The saturation field of the spin-3/2 Heisenberg J₁–J₂ chain with biquadratic exchange

Each site n ∈ ℤ has a spin Sₙ of length 3/2 (ħ = 1), and

H = H₀ − h Sᶻ_total, with H₀ = Σₙ [Sₙ·Sₙ₊₁ + 0.5 Sₙ·Sₙ₊₂ − 0.5 (Sₙ·Sₙ₊₁)² − 0.25 (Sₙ·Sₙ₊₂)²].

Bracket h_sat, the least h at which the polarized state is a ground state.

Bounds, and their ratios to the one-magnon threshold h₁, are rounded outwards (lower ones down, upper ones up). Those ratios and the excesses come from the printed numbers.

The polarized state has ⟨H₀⟩ = 9/4 + 0.5 × 9/4 − 0.5 × 81/16 − 0.25 × 81/16 = −27/64 per site. A magnon (one spin lowered by a step) of momentum k costs h + T(k), with T(k) = −1.125 + 0.75 cos k + 0.375 cos 2k.

With u = cos k, h + T = h + 0.75u² + 0.75u − 1.5. This is h at k = 0 and h − 1.5 at k = π. Over all k, the largest root in h occurs at cos k = −1/2. Below it a magnon lowers the energy, so h_sat ≥ h₁ = 1.6875, where h + T = 0.75(u + 0.5)².

N magnons that change H₀ by E prove h_sat ≥ −E/N. A site named twice is lowered twice. On Bloch sums of the magnon pairs S₁S₁, S₁S₂, S₁S₃ and S₁S₄ with momentum 0, H₀ changes by [[−11.25, 2.5√3, 1.25√3, 0], [2.5√3, −3.625, 0.75, 0.375], [1.25√3, 0.75, −3.125, 0.75], [0, 0.375, 0.75, −2.25]], with lowest level at most −13.4861, so h_sat ≥ 6.7430, above h₁. Each row below limits the span from the first magnon to the last, in sites, which cramps the larger N.

N | greatest span | states | momentum | mean span | h_sat ≥ | above h₁?
2 | 48 | 49 | 0 | 0.2 | 6.7431 | yes
3 | 24 | 325 | 0.84π | 0.4 | 7.2221 | yes
4 | 12 | 454 | 0 | 6.4 | 6.6238 | yes
5 | 8 | 478 | 0.84π | 4.8 | 6.8945 | yes
6 | 6 | 392 | 0 | 4.3 | 7.1237 | yes

The three magnons favour S₁S₁S₁ (66%), S₁S₁S₂ (15%) and S₁S₂S₂ (15%), with the rest spread over other configurations.

From above, H is the sum of the translates of

K = (1/2) (S₁·S₂ + S₂·S₃ + S₁·S₃) − (1/4) [(S₁·S₂)² + (S₂·S₃)² + (S₁·S₃)²] − h[(1/3) (Sᶻ₁ + Sᶻ₂ + Sᶻ₃)],

whose polarized state lies below all its states with 1, 2, 3 and 4 magnons beyond h ≈ 1.688, 7.500, 8.0625 and 6.047 respectively (no larger number needs more than the highest of these), so h_sat ≤ 8.063. Longer runs of sites, and added terms that cancel between translates, give these upper bounds:

cluster | equal shares | best terms added | excess over 7.2221 | time
S₁S₂S₃ | 8.063 | 8.063 | 12% | 0.09 s
S₁…S₄ | 8.885 | 7.428 | 2.9% | 0.3 s

So 7.2221 ≤ h_sat ≤ 7.428, which is 4.2 to 4.5 times h₁. The lower bound comes from the row with N = 3 and greatest span 24, and the upper from the row S₁…S₄, by separate certificates that are not printed.

With coupling g on (Sₙ·Sₙ₊₂)², and 2, 3 and 4 magnons kept within spans of only 32, 16 and 10 sites, which can understate or hide their binding:

g | h₁ | reached at | from 2 to 4 magnons | best upper bound on S₁…S₄
−0.125 | 2.7 | cos k = −1/5 | 7.1308 (N = 3) | 7.2275
−0.375 | 1.5 | k = π | 7.4085 (N = 3) | 7.8296
−0.5 | 1.5 | k = π | 7.6860 (N = 3) | 8.4019
−0.75 | 1.5 | k = π | 8.4026 (N = 3) | 9.7021
−1 | 1.5 | k = π | 9.2272 (N = 3) | 11.0940